# Bounds from the two-particle reduced Hamiltonian: 5 electrons in 6 orbitals of BeAl at 2.45 Å

BeAl, with its nuclei 2.45 Å apart along z. We keep 5 electrons in 6 localized ROHF/cc-pVDZ orbitals of the doublet, and freeze the other 12. Filled in the mean field: 1 = s(Al), 2 = σ(Be–Al). Half filled: 3 = πx(Be–Al). Empty: 4 = py(Be), 5 = πx*(Be–Al), 6 = pz(Be).

H = Σ h_pq E_pq + ½ Σ (pq|rs) (E_pq E_rs − δ_qr E_ps), where E_pq = a†_p↑ a_q↑ + a†_p↓ a_q↓. It is defined by these rounded integrals, in units of 10 millihartree, with h_pq = h_qp and (pq|rs) = (qp|rs) = (rs|pq). Any others are zero.
h11 = −138, h22 = −135, h33 = −116, h44 = −109, h55 = −107, h66 = −107, h12 = −13, h16 = 1, h26 = −13
(11|11) = 34, (11|22) = 22, (11|33) = 26, (11|44) = 18, (11|55) = 23, (11|66) = 20, (22|22) = 34, (22|33) = 25, (22|44) = 34, (22|55) = 30, (22|66) = 34, (33|33) = 26, (33|44) = 22, (33|55) = 24, (33|66) = 22, (44|44) = 37, (44|55) = 29, (44|66) = 34, (55|55) = 29, (55|66) = 30, (66|66) = 39
(12|12) = 2, (13|13) = 4, (15|15) = 2, (16|16) = 2, (23|23) = 3, (24|24) = 7, (25|25) = 4, (26|26) = 6, (34|34) = 1, (35|35) = 6, (36|36) = 1, (45|45) = 1, (46|46) = 2, (56|56) = 2
(11|12) = 1, (11|16) = −4, (11|26) = 4, (11|35) = −6, (22|12) = 2, (22|16) = 3, (22|26) = 3, (22|35) = 6, (33|12) = 2, (33|16) = −1, (33|26) = 3, (33|35) = −1, (44|12) = 1, (44|16) = 3, (44|26) = 1, (44|35) = 7, (55|12) = 1, (55|16) = 1, (55|26) = 1, (55|35) = 4, (66|12) = 1, (66|16) = 4, (66|35) = 6
(12|26) = 2, (13|15) = −3, (13|23) = 1, (13|25) = 1, (13|56) = 1, (15|23) = −1, (15|25) = −1, (15|36) = 1, (16|26) = −1, (16|35) = 3, (23|25) = 3, (26|35) = −1, (34|45) = 1, (36|56) = 1

Proved bounds are rounded outwards, and the gaps between them come from the printed numbers. Means, estimates and other approximate numbers below are rounded one at a time, so a list of them can miss its exact total in the last digit, and one that shows as zero may just be small. The bounds and gains that are used to compare choices come from unrounded coefficients, so a proof with rounded ones can differ from them. Choices that are combined are tuned again together, so their gains do not simply add.

The aim is to bound the lowest energy E of 5 electrons from below, with a proof that diagonalizes only a two-particle matrix.

## A trial state

H is small enough to diagonalize numerically, so we use the ground state and its energy to choose a short trial state, allowing up to nine configurations and 36 determinants in all. For an upper bound, mix these configurations, where |↑200↑↓⟩ means a†_1↑ a†_2↑ a†_2↓ a†_5↑ a†_6↓ acting on the vacuum, and so on:
φ1 = |22↑000⟩
φ2 = |20↑200⟩
φ3 = |20↑002⟩
φ4 = |20↑020⟩
φ5 = |2020↑0⟩
φ6 = 2|↑200↑↓⟩ − |↑200↓↑⟩ − |↓200↑↑⟩
φ7 = |0220↑0⟩
φ8 = 2|↑↑20↓0⟩ − |↑↓20↑0⟩ − |↓↑20↑0⟩
φ9 = |2↑↑00↓⟩ − |2↓↑00↑⟩
The determinant |22↑000⟩ has the energy −2·138 − 2·135 − 116 + 34 + 34 + 4·22 + 2·26 + 2·25 − 2·2 − 4 − 3 = −415. By the Slater–Condon rules, the lower triangle of ⟨φi|H + 415|φj⟩ is
φ1: 0
φ2: 7, 39
φ3: 6, 2, 49
φ4: 4, 1, 2, 50
φ5: −3, −1, −1, 6, 42
φ6: −9, 0, 0, 0, 0, 360
φ7: 3, 0, 0, 0, 2, 0, 58
φ8: −6, 0, 0, −3, 3, 0, −3, 252
φ9: −2, 0, 4, 0, 0, 0, 0, 0, 56
Take ψ = 50 φ1 − 8 φ2 − 5 φ3 − 4 φ4 + 4 φ5 + φ6 − 3 φ7 + φ8 + 2 φ9. Then ⟨ψ|H + 415|ψ⟩ = −7495 and ⟨ψ|ψ⟩ = 2650, so E ≤ −415 − 7495/2650 ≤ −417.82.

## Putting every pair in the lowest pair state

Each of N particles belongs to N − 1 pairs, so H is the sum over all pairs of M/(N − 1), where M = h(1) + h(2) + (N − 1) v(1, 2) is Coleman's reduced Hamiltonian for two particles, and v is the repulsion. If M's lowest eigenvalue is m, then M − m is a sum of projectors on pair states, each of which contributes the square of an operator that removes a pair. There are N(N − 1)/2 pairs, so E ≥ N m/2.

Write s12 for the singlet pair state of orbitals 1 and 2, t12 for their triplets, and so on. The diagonal of M is 2 h_pp + (N − 1)(pp|pp) for s_pp, and h_pp + h_qq + (N − 1)((pp|qq) ± (pq|pq)) for s_pq and t_pq. All eigenvalues below include the off-diagonal elements too, and were bounded in exact arithmetic.

With N = 5 electrons, the diagonal is
s11 −140, s12 −177, s13 −134, s14 −175, s15 −145, s16 −157, s22 −134, s23 −139, s24 −80, s25 −106, s26 −82, s33 −128, s34 −133, s35 −103, s36 −131, s44 −70, s45 −96, s46 −72, s55 −98, s56 −86, s66 −58
t12 −193, t13 −166, t14 −175, t15 −161, t16 −173, t23 −163, t24 −136, t25 −138, t26 −130, t34 −141, t35 −151, t36 −139, t45 −104, t46 −88, t56 −102
Its lowest singlet and triplet eigenvalues are at least −187.77 and −195.15, so E ≥ −2.5·195.15 = −487.875.

The same can be done with the 7 holes. The completely filled state has the energy 261. Holes repel each other as electrons do, and their one-particle matrix is minus the Fock matrix of that state, h′_pq = −h_pq − Σ_r (2 (pq|rr) − (pr|rq)):
h′11 = −104, h′22 = −167, h′33 = −133, h′44 = −191, h′55 = −179, h′66 = −199, h′12 = −1, h′16 = −11, h′26 = −8, h′35 = −27

With N = 7 holes, the diagonal is
s11 −4, s12 −127, s13 −57, s14 −187, s15 −133, s16 −171, s22 −130, s23 −132, s24 −112, s25 −142, s26 −126, s33 −110, s34 −186, s35 −132, s36 −194, s44 −160, s45 −190, s46 −174, s55 −184, s56 −186, s66 −164
t12 −151, t13 −105, t14 −187, t15 −157, t16 −195, t23 −168, t24 −196, t25 −190, t26 −198, t34 −198, t35 −204, t36 −206, t45 −202, t46 −198, t56 −210
Its lowest singlet and triplet eigenvalues are at least −214.99 and −218.28, so E ≥ 261 − 3.5·218.28 = −502.98.

Electrons do better, so go on with electrons. The bound is still about 70.1 below the upper bound.

## Limits on how the pairs can be distributed

From now on let s12 and t12 also stand for the mean numbers of electron pairs in those states, and n1 for the mean number of electrons in orbital 1. Counting pairs gives 4 n1 = 2 s11 + Σ_q (s1q + t1q), over q ≠ 1. The bound lets all 10 pairs sit in one state, which fermions can't do. None of these quantities can be negative:
- 4 − Σ s, summed over all singlet states, which is half the excess of the total spin squared over its least value.
- 1 − n_p + s_pp, 2 − n_p − n_q + 2 s_pq and 6 − 3 n_p − 3 n_q + 2 t_pq, from squaring the operators that add a pair of electrons (the Q condition).
- n_p − 2 s_pp, n_p + s_pq − t_pq and 3 n_p − 3 s_pq − t_pq, from squaring the operators that flip a spin in p, or move a particle from p to q without or with a spin matrix (the G condition).
Subtracting any positive multiples of them from H only lowers it, and changes only the diagonal of M and a constant. Subtracting x s_pq or x t_pq lowers that element by 4x, and subtracting x n_p lowers each element by x for each of its particles in p.

Optimizing all 103 quantities together shows that they could raise the bound to about −457.23 (computed, not proved), and we look for a short proof that comes close to that. We add a few quantities at a time, and stop when the rest would close little of the gap to the upper bound.

## Round 1

The bound so far would be reached by about these numbers of pairs, after sharing out any under 0.1 among the rest:
t12 = 9.55, t16 = 0.14, t35 = 0.31
They imply n ≈ (2.42, 2.39, 0.08, 0.00, 0.08, 0.04), against (1.99, 1.90, 1.01, 0.05, 0.03, 0.02) in ψ. That puts more than two electrons in orbitals 1 and 2. By itself a quantity can help only if it is negative for these numbers, and it can be used most heavily if it is nearly zero in ψ. Each table has a selection of the quantities not yet subtracted. Of those that are clearly negative, it has up to seven that are most negative compared with their effect on M, and any with Σ s. Of those that are clearly positive, it has the one that is smallest in ψ. The last column is what each quantity would add alone, with the best multiples (computed, not proved).

| quantity | for these numbers | in ψ | gain |
| --- | --- | --- | --- |
| 4 − Σ s | 4.00 | 0.00 | 0.0 |
| 1 − n1 + s11 | −1.42 | 0.00 | 11.8 |
| 1 − n2 + s22 | −1.39 | 0.05 | 15.0 |
| 2 − n1 − n2 + 2 s12 | −2.81 | 0.00 | 3.0 |
| n1 + s12 − t12 | −7.13 | 0.09 | 7.3 |
| 3 n1 − 3 s12 − t12 | −2.28 | 0.29 | 6.5 |
| n2 + s12 − t12 | −7.16 | 0.01 | 7.4 |
| 3 n2 − 3 s12 − t12 | −2.39 | 0.03 | 12.3 |

Optimizing these together, and leaving out those that add little, leads us to subtract
4.3(1 − n1 + s11) + 2(1 − n2 + s22) + 3.7(2 − n1 − n2 + 2 s12) + 3.1(3 n2 − 3 s12 − t12)

This leaves the constant 13.7 to pay, and the diagonal of M becomes
s11 −141.2, s12 −165, s13 −126, s14 −167, s15 −137, s16 −149, s22 −149.2, s23 −142.6, s24 −83.6, s25 −109.6, s26 −85.6, s33 −128, s34 −133, s35 −103, s36 −131, s44 −70, s45 −96, s46 −72, s55 −98, s56 −86, s66 −58
t12 −176.2, t13 −158, t14 −167, t15 −153, t16 −165, t23 −166.6, t24 −139.6, t25 −141.6, t26 −133.6, t34 −141, t35 −151, t36 −139, t45 −104, t46 −88, t56 −102
Its lowest singlet and triplet eigenvalues are at least −179.44 and −179.44, so E ≥ −2.5·179.44 − 13.7 = −462.3.

## Where the slack is

As we saw, all the quantities together give about −457.23. They only change the diagonal of M. The full D, Q and G conditions, whose squares also mix different orbitals, would give about −419.23 with the same limit on the spin (both computed, not proved).

The lower bound is at most 44.48 below the upper bound. Evaluating each nonnegative part in ψ shows where that slack lies.

| part | slack |
| --- | --- |
| 4.3(1 − n1 + s11) | 0.01 |
| 2(1 − n2 + s22) | 0.09 |
| 3.7(2 − n1 − n2 + 2 s12) | 0.00 |
| 3.1(3 n2 − 3 s12 − t12) | 0.10 |
| the pairs above the lowest eigenvalue of M | 44.27 |
| rounding of the total and of the rows above | 0.01 |

## Result

So −462.30 ≤ E ≤ −417.82 is proved for this Hamiltonian. The window is 44.48 wide (about 445 millihartree). Diagonalizing in floating point gives E ≈ −418.31, which isn't part of the proof.

# The same method for 5 electrons in 6 orbitals of BeAl at 4.80 Å

BeAl, with its nuclei 4.80 Å apart along z. We keep 5 electrons in 6 localized ROHF/cc-pVDZ orbitals of the doublet, and freeze the other 12. Filled in the mean field: 1 = s(Al), 2 = s(Be). Half filled: 3 = px(Al). Empty: 4 = py(Be), 5 = px(Be), 6 = pz(Be).

H = Σ h_pq E_pq + ½ Σ (pq|rs) (E_pq E_rs − δ_qr E_ps), where E_pq = a†_p↑ a_q↑ + a†_p↓ a_q↓. It is defined by these rounded integrals, in units of 10 millihartree, with h_pq = h_qp and (pq|rs) = (qp|rs) = (rs|pq). Any others are zero.
h11 = −124, h22 = −98, h33 = −96, h44 = −84, h55 = −84, h66 = −85, h12 = −1, h16 = 1, h26 = −5
(11|11) = 35, (11|22) = 11, (11|33) = 30, (11|44) = 11, (11|55) = 11, (11|66) = 11, (22|22) = 34, (22|33) = 11, (22|44) = 34, (22|55) = 34, (22|66) = 34, (33|33) = 29, (33|44) = 10, (33|55) = 11, (33|66) = 11, (44|44) = 37, (44|55) = 33, (44|66) = 33, (55|55) = 36, (55|66) = 33, (66|66) = 37
(13|13) = 6, (24|24) = 7, (25|25) = 7, (26|26) = 7, (45|45) = 2, (46|46) = 2, (56|56) = 2
(11|16) = −1, (11|26) = 2, (11|35) = −1, (22|35) = 1, (33|16) = −1, (33|26) = 2, (33|35) = −1, (44|35) = 1, (55|35) = 1, (66|35) = 1

The aim is to bound the lowest energy E of 5 electrons from below, with a proof that diagonalizes only a two-particle matrix.

## A trial state

H is small enough to diagonalize numerically, so we use the ground state and its energy to choose a short trial state, allowing up to nine configurations and 36 determinants in all. For an upper bound, mix these configurations, where |22↑000⟩ means a†_1↑ a†_1↓ a†_2↑ a†_2↓ a†_3↑ acting on the vacuum, and so on:
φ1 = |22↑000⟩
φ2 = |20↑200⟩
φ3 = |20↑002⟩
φ4 = |20↑020⟩
The determinant |22↑000⟩ has the energy −2·124 − 2·98 − 96 + 35 + 34 + 4·11 + 2·30 + 2·11 − 6 = −351. By the Slater–Condon rules, the lower triangle of ⟨φi|H + 351|φj⟩ is
φ1: 0
φ2: 7, 29
φ3: 7, 2, 29
φ4: 7, 2, 2, 30
Take ψ = 10 φ1 − 2 φ2 − 2 φ3 − 2 φ4. Then ⟨ψ|H + 351|ψ⟩ = −440 and ⟨ψ|ψ⟩ = 112, so E ≤ −351 − 440/112 ≤ −354.92.

## Putting every pair in the lowest pair state

All eigenvalues below include the off-diagonal elements too, and were bounded in exact arithmetic.

With N = 5 electrons, the diagonal is
s11 −108, s12 −178, s13 −76, s14 −164, s15 −164, s16 −165, s22 −60, s23 −150, s24 −18, s25 −18, s26 −19, s33 −76, s34 −140, s35 −136, s36 −137, s44 −20, s45 −28, s46 −29, s55 −24, s56 −29, s66 −22
t12 −178, t13 −124, t14 −164, t15 −164, t16 −165, t23 −150, t24 −74, t25 −74, t26 −75, t34 −140, t35 −136, t36 −137, t45 −44, t46 −45, t56 −45
Its lowest singlet and triplet eigenvalues are at least −178.69 and −178.67, so E ≥ −2.5·178.69 = −446.725.

The same can be done with the 7 holes. The completely filled state has the energy 272. Holes repel each other as electrons do, and their one-particle matrix is minus the Fock matrix of that state, h′_pq = −h_pq − Σ_r (2 (pq|rr) − (pr|rq)):
h′11 = −53, h′22 = −163, h′33 = −73, h′44 = −184, h′55 = −185, h′66 = −185, h′12 = 1, h′16 = 2, h′26 = −3, h′35 = −4

With N = 7 holes, the diagonal is
s11 104, s12 −150, s13 90, s14 −171, s15 −172, s16 −172, s22 −122, s23 −170, s24 −101, s25 −102, s26 −102, s33 28, s34 −197, s35 −192, s36 −192, s44 −146, s45 −159, s46 −159, s55 −154, s56 −160, s66 −148
t12 −150, t13 18, t14 −171, t15 −172, t16 −172, t23 −170, t24 −185, t25 −186, t26 −186, t34 −197, t35 −192, t36 −192, t45 −183, t46 −183, t56 −184
Its lowest singlet and triplet eigenvalues are at least −197.15 and −197.29, so E ≥ 272 − 3.5·197.29 = −418.515.

Holes do better, so go on with holes. The bound is still about 63.6 below the upper bound.

## Limits on how the pairs can be distributed

From now on let s12 and t12 also stand for the mean numbers of hole pairs in those states, and n1 for the mean number of holes in orbital 1. Counting pairs gives 6 n1 = 2 s11 + Σ_q (s1q + t1q), over q ≠ 1. The bound lets all 21 pairs sit in one state, which fermions can't do. None of these quantities can be negative:
- 7.5 − Σ s, summed over all singlet states, which is half the excess of the total spin squared over its least value.
- 1 − n_p + s_pp, 2 − n_p − n_q + 2 s_pq and 6 − 3 n_p − 3 n_q + 2 t_pq, from squaring the operators that add a pair of holes (the D condition).
- n_p − 2 s_pp, n_p + s_pq − t_pq and 3 n_p − 3 s_pq − t_pq, from squaring the operators that flip a spin in p, or move a particle from p to q without or with a spin matrix (the G condition).
Subtracting x s_pq or x t_pq lowers that element by 6x, and subtracting x n_p lowers each element by x for each of its particles in p.

Optimizing all 103 quantities together shows that they could raise the bound to about −373.50 (computed, not proved), and we look for a short proof that comes close to that.

## Round 1

The bound so far would be reached by about these numbers of pairs, after sharing out any under 0.1 among the rest:
t34 = 20.6, t45 = 0.4
They imply n ≈ (0.00, 0.00, 3.43, 3.50, 0.07, 0.00), against (0.00, 0.21, 1.00, 1.93, 1.93, 1.93) in ψ. That puts more than two holes in orbitals 3 and 4. The last column is what each quantity would add alone, with the best multiples (computed, not proved).

| quantity | for these numbers | in ψ | gain |
| --- | --- | --- | --- |
| 7.5 − Σ s | 7.50 | 0.00 | 0.0 |
| 6 − 3 n1 − 3 n3 + 2 t13 | −4.30 | 3.00 | 0.2 |
| 6 − 3 n1 − 3 n4 + 2 t14 | −4.50 | 0.21 | 0.3 |
| 6 − 3 n2 − 3 n4 + 2 t24 | −4.50 | 0.00 | 2.8 |
| n3 + s34 − t34 | −17.17 | 0.04 | 0.3 |
| n4 + s34 − t34 | −17.10 | 0.96 | 0.3 |
| 6 − 3 n3 − 3 n5 + 2 t35 | −4.50 | 0.11 | 0.5 |
| 6 − 3 n4 − 3 n6 + 2 t46 | −4.50 | 0.00 | 0.4 |

Optimizing these together, and leaving out those that add little, leads us to subtract
(7.5 − Σ s) + 1.2(6 − 3 n1 − 3 n3 + 2 t13) + 0.3(n4 + s34 − t34) + 0.2(6 − 3 n3 − 3 n5 + 2 t35) + 0.7(6 − 3 n4 − 3 n6 + 2 t46)

This leaves the constant 20.1 to pay, and the diagonal of M becomes
s11 117.2, s12 −140.4, s13 103.8, s14 −159.6, s15 −161.8, s16 −160.3, s22 −116, s23 −159.8, s24 −93.2, s25 −95.4, s26 −93.9, s33 42.4, s34 −186.8, s35 −181.2, s36 −179.7, s44 −136.4, s45 −150.6, s46 −149.1, s55 −146.8, s56 −151.3, s66 −137.8
t12 −146.4, t13 11.4, t14 −165.6, t15 −167.8, t16 −166.3, t23 −165.8, t24 −183.2, t25 −185.4, t26 −183.9, t34 −189.2, t35 −189.6, t36 −185.7, t45 −180.6, t46 −187.5, t56 −181.3
Its lowest singlet and triplet eigenvalues are at least −189.59 and −189.69, so E ≥ 272 − 3.5·189.69 − 20.1 = −412.015.

## Round 2

The bound so far would be reached by about these numbers of pairs, after sharing out any under 0.1 among the rest:
s22 = 3.56, s35 = 0.23, s44 = 0.93, s55 = 1.78, s66 = 1, t23 = 1.21, t24 = 0.23, t34 = 0.6, t35 = 1.47, t36 = 8.5, t46 = 0.9, t56 = 0.59
They imply n ≈ (0.00, 1.43, 2.00, 0.60, 0.98, 2.00).

| quantity | for these numbers | in ψ | gain |
| --- | --- | --- | --- |
| n2 − 2 s22 | −5.69 | 0.00 | 6.4 |
| n5 − 2 s55 | −2.59 | 0.00 | 2.8 |
| 6 − 3 n2 − 3 n3 + 2 t23 | −1.87 | 2.68 | 1.2 |
| 6 − 3 n2 − 3 n4 + 2 t24 | 0.39 | 0.00 | 0.0 |
| 6 − 3 n2 − 3 n6 + 2 t26 | −4.28 | 0.00 | 1.9 |
| n3 + s36 − t36 | −6.50 | 0.04 | 2.2 |
| n6 + s36 − t36 | −6.50 | 0.96 | 2.7 |
| 6 − 3 n5 − 3 n6 + 2 t56 | −1.74 | 0.00 | 0.6 |

Optimizing these together with the ones subtracted earlier, and leaving out those that add little, leads us to subtract, in all,
1.4(n2 − 2 s22) + 1.8(6 − 3 n1 − 3 n3 + 2 t13) + 1.5(6 − 3 n2 − 3 n3 + 2 t23) + 0.6(6 − 3 n3 − 3 n5 + 2 t35) + 0.4(n6 + s36 − t36)

This leaves the constant 23.4 to pay, and the diagonal of M becomes
s11 114.8, s12 −141.5, s13 107.1, s14 −165.6, s15 −164.8, s16 −167, s22 −99, s23 −155.2, s24 −97.9, s25 −97.1, s26 −99.3, s33 51.4, s34 −185.3, s35 −178.5, s36 −183.1, s44 −146, s45 −157.2, s46 −159.4, s55 −150.4, s56 −158.6, s66 −148.8
t12 −141.5, t13 13.5, t14 −165.6, t15 −164.8, t16 −167, t23 −173.2, t24 −181.9, t25 −181.1, t26 −183.3, t34 −185.3, t35 −185.7, t36 −178.3, t45 −181.2, t46 −183.4, t56 −182.6
Its lowest singlet and triplet eigenvalues are at least −186.05 and −186.12, so E ≥ 272 − 3.5·186.12 − 23.4 = −402.82.

## Round 3

This round allows every quantity subtracted earlier, including any since left out. With those, the best bound would be reached by about these numbers of pairs, after sharing out any under 0.1 among the rest:
s22 = 0.35, s23 = 0.1, s34 = 1.93, s36 = 1.13, s44 = 0.13, s55 = 0.2, s66 = 0.17, t23 = 1.03, t24 = 2.1, t25 = 0.27, t34 = 3.95, t35 = 1.12, t36 = 2.69, t45 = 0.64, t46 = 3.14, t56 = 2.05
They imply n ≈ (0.00, 0.70, 1.99, 2.00, 0.75, 1.56).

| quantity | for these numbers | in ψ | gain |
| --- | --- | --- | --- |
| 1 − n3 + s33 | −0.99 | 0.00 | 5.5 |
| 1 − n4 + s44 | −0.87 | 0.04 | 0.1 |
| n4 − 2 s44 | 1.74 | 0.00 | 0.0 |
| n2 + s24 − t24 | −1.40 | 0.07 | 0.1 |
| 3 n3 − 3 s34 − t34 | −3.77 | 0.11 | 0.1 |
| 3 n4 − 3 s34 − t34 | −3.73 | 2.89 | 0.1 |
| n6 + s46 − t46 | −1.58 | 0.07 | 0.0 |
| n5 + s56 − t56 | −1.30 | 0.07 | 0.1 |

Optimizing these together with the ones subtracted earlier, and leaving out those that add little, leads us to subtract, in all,
1.9(n2 − 2 s22) + 7.3(1 − n3 + s33) + 1.6(6 − 3 n2 − 3 n3 + 2 t23) + 0.6(6 − 3 n3 − 3 n5 + 2 t35) + 0.4(n6 + s36 − t36) + 0.7(n6 + s46 − t46) + 0.7(n5 + s56 − t56)

This leaves the constant 20.5 to pay, and the diagonal of M becomes
s11 104, s12 −147.1, s13 103.9, s14 −171, s15 −170.9, s16 −173.1, s22 −93.4, s23 −153.2, s24 −98.1, s25 −98, s26 −100.2, s33 12, s34 −183.1, s35 −177, s36 −181.6, s44 −146, s45 −157.9, s46 −164.3, s55 −151.8, s56 −164.2, s66 −150.2
t12 −147.1, t13 31.9, t14 −171, t15 −170.9, t16 −173.1, t23 −172.4, t24 −182.1, t25 −182, t26 −184.2, t34 −183.1, t35 −184.2, t36 −176.8, t45 −181.9, t46 −179.9, t56 −179.8
Its lowest singlet and triplet eigenvalues are at least −184.59 and −184.62, so E ≥ 272 − 3.5·184.62 − 20.5 = −394.67.

## Round 4

This round allows every quantity subtracted earlier, including any since left out. With those, the best bound would be reached by about these numbers of pairs, after sharing out any under 0.1 among the rest:
s22 = 1.02, s35 = 0.13, s36 = 0.43, s44 = 0.38, s55 = 0.67, s66 = 0.57, t15 = 0.15, t23 = 1.56, t24 = 1.91, t25 = 6.73, t34 = 0.84, t35 = 1.61, t36 = 1.46, t45 = 0.42, t46 = 1.04, t56 = 2.08
They imply n ≈ (0.03, 2.04, 1.01, 0.83, 2.08, 1.03).

| quantity | for these numbers | in ψ | gain |
| --- | --- | --- | --- |
| n4 − 2 s44 | 0.07 | 0.00 | 0.0 |
| n4 + s24 − t24 | −1.08 | 1.79 | 0.1 |
| 2 − n2 − n5 + 2 s25 | −2.12 | 0.00 | 2.9 |
| n2 + s25 − t25 | −4.69 | 0.07 | 0.1 |
| n5 + s25 − t25 | −4.65 | 1.79 | 0.3 |
| 6 − 3 n2 − 3 n6 + 2 t26 | −3.20 | 0.00 | 0.0 |
| 6 − 3 n4 − 3 n5 + 2 t45 | −1.88 | 0.00 | 0.0 |
| n6 + s56 − t56 | −1.06 | 0.07 | 0.0 |

Optimizing these together with the ones subtracted earlier, and leaving out those that add little, leads us to subtract, in all,
1.8(n2 − 2 s22) + 13.5(1 − n3 + s33) + 1.7(6 − 3 n2 − 3 n3 + 2 t23) + 5.9(2 − n2 − n5 + 2 s25) + 0.3(n6 + s36 − t36) + 0.7(6 − 3 n4 − 3 n6 + 2 t46) + 2.4(n6 + s46 − t46) + 1.1(n5 + s56 − t56)

This leaves the constant 39.7 to pay, and the diagonal of M becomes
s11 104, s12 −140.8, s13 108.6, s14 −168.9, s15 −167.2, s16 −172.6, s22 −82, s23 −142.2, s24 −89.7, s25 −158.8, s26 −93.4, s33 −15.8, s34 −176.3, s35 −168.6, s36 −175.8, s44 −141.8, s45 −152.1, s46 −171.9, s55 −144.4, s56 −162.4, s66 −149.2
t12 −140.8, t13 36.6, t14 −168.9, t15 −167.2, t16 −172.6, t23 −162.6, t24 −173.7, t25 −172, t26 −177.4, t34 −176.3, t35 −168.6, t36 −172.2, t45 −176.1, t46 −175.5, t56 −173.2
Its lowest singlet and triplet eigenvalues are at least −178.37 and −178.34, so E ≥ 272 − 3.5·178.37 − 39.7 = −391.995.

## Round 5

This round allows every quantity subtracted earlier, including any since left out. With those, the best bound would be reached by about these numbers of pairs, after sharing out any under 0.1 among the rest:
s16 = 0.59, s22 = 0.82, s36 = 0.65, s44 = 0.29, s55 = 0.41, s66 = 0.78, t12 = 0.12, t14 = 0.21, t16 = 0.86, t23 = 0.94, t24 = 1.49, t26 = 5.54, t34 = 1.16, t36 = 3.21, t45 = 0.98, t46 = 2.56, t56 = 0.39
They imply n ≈ (0.30, 1.62, 0.99, 1.16, 0.37, 2.56).

| quantity | for these numbers | in ψ | gain |
| --- | --- | --- | --- |
| n1 − 2 s11 | 0.30 | 0.00 | 0.0 |
| 1 − n6 + s66 | −0.78 | 0.04 | 0.8 |
| 2 − n2 − n6 + 2 s26 | −2.18 | 0.00 | 4.2 |
| n2 + s26 − t26 | −3.92 | 0.07 | 1.4 |
| n6 + s26 − t26 | −2.98 | 1.79 | 1.1 |
| n3 + s36 − t36 | −1.57 | 0.04 | 0.4 |
| n4 + s46 − t46 | −1.40 | 0.07 | 1.3 |
| 6 − 3 n5 − 3 n6 + 2 t56 | −2.00 | 0.00 | 1.5 |

Optimizing these together with the ones subtracted earlier, and leaving out those that add little, leads us to subtract, in all,
1.8(n2 − 2 s22) + 18.4(1 − n3 + s33) + 6.8(2 − n2 − n5 + 2 s25) + 3.8(2 − n2 − n6 + 2 s26) + 0.1(n4 + s34 − t34) + 1.9(6 − 3 n4 − 3 n6 + 2 t46) + 4.1(n6 + s46 − t46) + 0.7(n5 + s56 − t56)

This leaves the constant 51 to pay, and the diagonal of M becomes
s11 104, s12 −141.2, s13 108.4, s14 −165.4, s15 −165.9, s16 −166.6, s22 −82.8, s23 −142.8, s24 −86.6, s25 −168.7, s26 −133.4, s33 −45.6, s34 −173.6, s35 −167.5, s36 −168.2, s44 −134.8, s45 −147.3, s46 −172.6, s55 −141.8, s56 −152.7, s66 −137.2
t12 −141.2, t13 36.4, t14 −165.4, t15 −165.9, t16 −166.6, t23 −142.8, t24 −170.6, t25 −171.1, t26 −171.8, t34 −172.4, t35 −167.5, t36 −168.2, t45 −171.3, t46 −170.2, t56 −168.3
Its lowest singlet and triplet eigenvalues are at least −173.94 and −173.93, so E ≥ 272 − 3.5·173.94 − 51 = −387.79.

After five rounds we stop, short of what all the quantities together give.

## Where the slack is

As we saw, all the quantities together give about −373.50. They only change the diagonal of M. The full D, Q and G conditions, whose squares also mix different orbitals, would give about −355.06 with the same limit on the spin (both computed, not proved).

The lower bound is at most 32.87 below the upper bound.

| part | slack |
| --- | --- |
| 1.8(n2 − 2 s22) | 0.00 |
| 18.4(1 − n3 + s33) | 0.00 |
| 6.8(2 − n2 − n5 + 2 s25) | 0.00 |
| 3.8(2 − n2 − n6 + 2 s26) | 0.00 |
| 0.1(n4 + s34 − t34) | 0.10 |
| 1.9(6 − 3 n4 − 3 n6 + 2 t46) | 0.00 |
| 4.1(n6 + s46 − t46) | 0.29 |
| 0.7(n5 + s56 − t56) | 0.05 |
| the pairs above the lowest eigenvalue of M | 32.42 |
| rounding of the total and of the rows above | 0.01 |

## Result

So −387.79 ≤ E ≤ −354.92 is proved for this Hamiltonian. The window is 32.87 wide (about 329 millihartree). Diagonalizing in floating point gives E ≈ −355.05, which isn't part of the proof.